Diffusion coefficient of an exclusion process with neighbour-dependent hopping

Each site of an infinite chain is empty (0) or holds a particle (1). Strings of adjacent sites change at these rates:
0100 ⇌ 0010: 10 both ways
0101 ⇌ 0011: 1 both ways
1100 ⇌ 1010: 2 both ways
1101 ⇌ 1011: 1 both ways
In equilibrium the sites are independent, and 0, 1 have probabilities 3/4, 1/4. Particles are conserved, so there is no gap: if nothing else is conserved, hydrodynamics predicts that a wave of small wave number k relaxes at the rate Dk². Bound the Green–Kubo coefficient D.

Bounds are rounded outwards (lower ones down, upper ones up). Percentages come from the printed bounds, and the one after “at least” is rounded down.

The density is 1/4, and the particle number's variance per site is χ = 3/16. By the Varadhan–Spohn formula, Dχ is the infimum of ΣPc(d + δG)². The sum is over the forward moves, of probability P, rate c and particle displacement d, and δG is the change in any weighted count G of local patterns. G = 0 gives Dχ ≤ (27/256)(10) + (9/256) + (9/256)(2) + (3/256) = 75/64, so D ≤ 25/4.

Upper bounds. Let N count a pattern, with * for any site. Scaling one count optimally removes b²/A, where b = ΣPc·d·δG and A = ΣPc·δG². For G = N(1*11) − N(11*1), the flux Pc, in units of 1/65536, splits by (d, δG) as (1, −1): 2835, (1, 0): 64731, (1, 1): 8721, (1, 2): 513. The best distinct gains from a pattern of up to 4 sites that contains no 0, alone or less its mirror image:
G | b | A | D ≤
N(11) | −9/256 | 27/256 | 6.188
N(1*1) | 9/256 | 279/512 | 6.238
N(111) | −9/1024 | 63/2048 | 6.237
N(1*11) | 27/512 | 819/8192 | 6.102
N(11*1) | −27/512 | 99/1024 | 6.097
N(1*11) − N(11*1) | 27/256 | 1701/8192 | 5.965
Together, N(1*11) − N(11*1) and N(11) have A = [[1701,108], [108,864]]/8192 and b = (27/256, −9/256). The weights −A⁻¹b = (−8/15, 2/5) remove b·A⁻¹b, and give D ≤ 5.875.

Lower bounds. Take other reversible rates a, of either sign, on the same moves, such that forward minus backward rates in a window equal h(window less its last site) − h(window less its first). Then ΣPa·δG = 0 for every G, and Cauchy–Schwarz gives Dχ ≥ (ΣPad)²/Σ(Pa²/c).
With each rule padded to 4 sites, take a = 8 for 0100→0010, 3 for 0101→0011, 3 for 1100→1010, −2 for 1101→1011. Then h = 8[*1*] − 5[*11] + 5[1*1] − 5[11*], where brackets test a pattern. So Dχ ≥ (33/32)²/(3063/2560), and D ≥ 4.740.
With each rule padded to 6 sites, take a = 12 for 001000→000100, 10 for 001001→000101, 10 for 101000→100100, 8 for 101001→100101, 3 for 001010→000110, 5 for 001011→000111, 1 for 101010→100110, 3 for 101011→100111, 3 for 011000→010100, 1 for 011001→010101, 5 for 111000→110100, 3 for 111001→110101, −2 for 011010→010110, 2 for 111011→110111, and otherwise 0. Then h = 12[**1**] − 2[**1*1] − 9[**11*] + 4[**111] + 2[*1**1] + 7[*1*1*] − 4[*1*11] − 9[*11**] + 4[*111*] + 2[1**1*] − 2[1*1**] − 4[11*1*] + 4[111**]. So Dχ ≥ (87/64)²/(15/8), and D ≥ 841/160.

Optimizing over all patterns, or all such rates, within a window:
sites | independent choices of a | D ≥ | D ≤ | seconds
2 | – | – | 6.188 | <0.01
3 | – | – | 6.188 | <0.01
4 | 2 | 4.740 | 5.873 | <0.01
5 | – | – | 5.776 | 0.02
6 | 4 | 5.257 | 5.734 | 0.2
7 | – | – | 5.717 | 0.2
8 | 10 | 5.564 | 5.710 | 0.9
10 | 32 | 5.642 | – | 2

So 5.642 ≤ D ≤ 5.710, a width of 1.2% of the upper bound. The uncorrelated estimate G = 0 is too high by at least 9.4%. With the same rates at other densities (a on 8 sites, G on 7):
density | bound from G = 0 | D ≥ | D ≤
1/28 | 9.404 | 9.365 | 9.374
1/10 | 8.380 | 8.182 | 8.231
1/2 | 3.500 | 2.630 | 2.751
3/4 | 1.750 | 1.386 | 1.405